The mixture A₂B₂ in a two-dimensional trap, with Coulomb forces

Two bosons A of mass 4 and two bosons B of mass 1 move in ℝ², each with p²/2m + ½mx² (ħ = ω = 1). A pair at distance r has V = 2/r for AA, V = 2/r for AB and V = 2/r for BB. E is the ground-state energy.

Bounds, including those on the pairs' levels, are rounded outwards (lower ones down, upper ones up). The gap and its percentage come from the printed numbers.

The total mass is 8 + 2 = 10. Post's identity makes H − 1 a sum of pair terms ½wp² + ½kr² + V, with k = mm′/10 and w = (m + m′)²/(10mm′). Bazley's projection certifies their levels.
pair | number | k | w | √(wk) | first order | level ≥
AA | 1 | 8/5 | 2/5 | 0.8000 | 0.8000 + 5.0133 | 3.4656
AB | 4 | 2/5 | 5/8 | 0.5000 | 0.5000 + 3.1707 | 2.1799
BB | 1 | 1/10 | 2/5 | 0.2000 | 0.2000 + 2.5066 | 1.2767
So E ≥ 1 + 3.4656 + 4 × 2.1799 + 1.2767 = 14.4619.

The internal kinetic energy of A₂ and B₂ can be reshared, since any normalized mix of pᵢ − P/N, pⱼ − P′/N′ and two species' relative momentum is conjugate to r, with P and P′ their total momenta. A share s from N bosons of total mass M gives like pairs w = 4s/M, and n unlike pairs √w = Σ√(s(N − 1)²/Mn) + √((M + M′)²/10MM′n). A gives 0.8 (was 4/5) to AA and 0.2 (was 1/5) to AB; B gives 0.79 (was 4/5) to AB and 0.21 (was 1/5) to BB (90 ms to optimize).
pair | w, rounded down | √(wk) | first order | level ≥
AA | 0.8 × 1/2 ≥ 0.40000 | 0.8000 | 0.8000 + 5.0133 | 3.4656
AB | [√(0.2 × 1/32) + √(0.79 × 1/8) + √(5/32)]² ≥ 0.62186 | 0.4987 | 0.4987 + 3.1747 | 2.1788
BB | 0.21 × 2 ≥ 0.42000 | 0.2049 | 0.2049 + 2.4762 | 1.2808
Now E ≥ 1 + 3.4656 + 4 × 2.1788 + 1.2808 = 14.4616.

From above take exp(−½Σar²), with a = 0.425 for AA, 0.135 for AB and −0.0288 for BB. A pair has ⟨r²⟩ = R and ⟨1/r⟩ = √(π/R), where R is its resistance in a network of conductances a. Modes within A have stiffness 2 × 0.425 + 2 × 0.135 = 1.12 and within B have stiffness 2 × 0.135 − 2 × 0.0288 = 0.2124. Energies are rounded up.
pair | R | (1/2)a(1/m + 1/m′) | (1/2)kR | ⟨V⟩ | all such pairs
AA | 2/1.12 ≈ 1.7857 | 0.1063 | 1.4286 | 2.6528 | 4.1877
AB | (1/2)/1.12 + (1/2)/0.2124 + 1/0.5400 ≈ 4.65233 | 0.0844 | 0.9305 | 1.6435 | 10.6336
BB | 2/0.2124 ≈ 9.4162 | −0.0288 | 0.4709 | 1.1553 | 1.5974
With the centre of mass, E ≤ 17.4187.

So 14.4619 ≤ E ≤ 17.4187. The gap 2.9568 is 28% of the trial state's Σ|⟨V⟩| = 10.4, and resharing left a wider one, 2.9571, with its rounded shares and levels. Gaussians of the unrounded widths overshoot the reshared levels by totals of 0.7278 for AA, 1.8481 for AB and 0.3677 for BB, leaving 0.0135 for the trial state's extra kinetic energy and rounding.

Scaling every V gives:
V for AB | A's share to AB | Post | reshared | upper
0.4/r | 0.2 | 7.158 | 7.158 | 7.527
8/r | 0.2 | 31.069 | 31.069 | 41.448